Delsarte–Yudin and Cohn–Woo three-point bounds for 18 axes on ℝP⁴ with the Gaussian core exp(−4r²)

N = 18 undirected axes in ℝ⁵ act as classical particles. Two at an angle θ have the distance r = sin θ. The energy E sums exp(−4r²) over all 153 pairs, and E₀ is its minimum.

Bounds are rounded outwards (lower ones down, upper ones up). The percentages that pairs and triples leave or close come from the printed bounds, and shares of the slack are rounded so that they add up.

With t = cos²θ, a pair has f(t) = exp(4t − 4). The zonal polynomials of ℝP⁴ are P₁ = (5t − 1)/4, P₂ = (21t² − 14t + 1)/8, P₃ = (429t³ − 495t² + 135t − 5)/64, P₄ = (2431t⁴ − 4004t³ + 2002t² − 308t + 7)/128, … By the addition theorem, each structure factor S_k = 1 + (1/9) Σ_pairs P_k(t) is a sum of squares. For h = Σ c_k P_k,
E = 162 c₀ − 9 h(1) + Σ_pairs (f − h) + 9 Σ_(k≥1) c_k S_k,
so E₀ ≥ 162 c₀ − 9 h(1) if h ≤ f and c₁, c₂, … ≥ 0.

Where should h touch f? The uniform moments are ⟨t^j⟩ = 1/5, 3/35, 1/21, … If S₁ to S_m vanished, a particle's 17 partners would have Σ t^j = 18⟨t^j⟩ − 1 = 13/5, 19/35, −1/7, … up to j = m. Rule m, the Gauss or Radau quadrature for these sums, puts w partners at each root t of a polynomial. As f's derivatives are nonnegative, its Hermite interpolant there is an h ≤ f. Each has c_k ≥ 0, and proves E₀ ≥ 9 Σ w f. The last column is the rule's own 1 + Σ w P_(m+1)(t), which no real configuration can make negative. All entries are calculated from the unrounded t and w.
m | polynomial | t (w) | f(t) | lower bound | S_(m+1)
1 | 85t − 13 | 0.153 (17) | 0.03377 | 5.166 | −0.38
2 | t(91t − 19) | 0 (4.55), 0.209 (12.45) | 0.01832, 0.04222 | 5.4814 | 1.7
At m = 3, 63t² + 98t − 17 has a root outside (0, 1). Rule 2 has S₄ = 1.1, S₅ = 0.41, S₆ = 1.6, S₇ = 0.69, S₈ = 0.96, and nothing negative up to k = 14, so by duality those degrees add nothing.

For an explicit h of degree 2, round the nodes to 0, 0.2, 0.2 (doubled where h is tangent). Calculated unrounded and shown to 6 decimals, f's divided differences are
order 0: 0.018316, 0.040762, 0.040762
order 1: 0.112233, 0.163049
order 2: 0.25408
h = 0.018316 + 0.112233t + 0.25408t(t − 0.2)
= 0.018316 + 0.061417t + 0.25408t²
= 0.052377 + 0.184643 P₁ + 0.096792 P₂.
Here f − h = t(t − 0.2)² f⁽³⁾(ξ)/6 ≥ 0, h(1) = 0.333812 and E₀ ≥ 5.480.

Could real particles follow rule 2? Call its shells A, B. The polynomials ℓ_a = Σ ℓ_ak P_k that are 1 on shell a and 0 on the others are 0.0421 − 3.8316 P₁, 0.9579 + 3.8316 P₁. Sums of their products would be uniform averages, so a pair in shell c, at t, would carry 18 Σ ℓ_ak ℓ_bk P_k(t)/n_k − ℓ_a(1)δ_bc − ℓ_b(1)δ_ac triangles with the other sides a and b, where n_k = 1, 14 counts harmonics. The table uses the unrounded t and ℓ.
ab on c | Gram determinant (best signs) | count
AA on A | 1 | 2.892
AB on A | 0.791 | 0.655
BB on A | 0.582 | 11.797
AA on B | 0.791 | 0.239
AB on B | 0.582 | 4.308
BB on B | 0.564 | 7.145
The counts aren't all integers.

For three distinct particles x, y, z let u = x·y, v = x·z, p = y·z − uv and q = (1 − u²)(1 − v²). The zonal polynomials of the azimuths about x become Q₀ = 1, Q₁ = p, Q₂ = (4p² − q)/3, Q₃ = 2p³ − pq, Q₄ = (16p⁴ − 12p²q + q²)/5, Q₅ = (16p⁵ − 16p³q + 3pq²)/3, … Averaged over triples, for i, j of the parity of k, M_k[i, j] = 16⟨u^i v^j Q_k⟩ + ⟨u^(i+j) (1 − u²)^k⟩ is positive semidefinite, by the same addition theorem, and the Gram determinant requires q ≥ p². A semidefinite program adds this up to total degree D, and interval arithmetic verifies its bound.
D | moments | nearest shells t (w) with w > 0.06, uncertified | lower bound | seconds
8 | 14 | 0 (4.5), 0.21 (12.5) | no gain | 0.2
12 | 33 | 0 (4.5), 0.21 (12.5) | no gain | 0.2
16 | 63 | 0 (4.5), 0.21 (12.5) | no gain | 0.5
20 | 107 | 0.002 (4.6), 0.2 (10.3), 0.24 (2.1) | 5.4856 | 3.4
24 | 168 | 0.001 (4.4), 0.06 (0.3), 0.2 (9.6), 0.24 (2.8) | 5.4857 | 33

The best of 1000 numerical descents has, numerically, 2 kinds of site (12 + 6). Its pairs lie at t = 0.010 (×12), 0.023 (×36), 0.172 (×12), 0.188 (×36), 0.217 (×18), 0.244 (×36), 0.313 (×3), where f = 0.01908, 0.02007, 0.03641, 0.03881, 0.04365, 0.04864, 0.06403 (at the unrounded t). Its verified energy gives 5.4857 ≤ E₀ ≤ 5.5142. Random positions average 10.214, so the correlation energy (the amount that the upper bound saves) is 4.700. Pairs alone leave 0.70% of the correlation energy. Triples close 0% of that at D = 8, 0% at D = 12, 0% at D = 16, 12.8% at D = 20 and 13.1% at D = 24, leaving 0.61%.

At D = 20 the gain over pairs (uncertified) falls to 40% without M₁, 34% without M₂ and 57% without M₃. It stays above 95% without any one of q ≥ p², M₀, M₄ and M₅. These tests don't cover the other constraints. At D = 24, S₁ to S₄ are 0, 0.00012, 1.7, 1.0 in the relaxed optimum (where 0 means under 10⁻⁴) and 2.4×10⁻⁶, 0.013, 1.7, 0.95 in the trial. On the trial, the certificate's slack comes from M₈ (24%), penalized triangles (19%), M₂ (16%), M₁ (15%), M₄ (15%), M₃ (11%) and smaller terms (under 1%).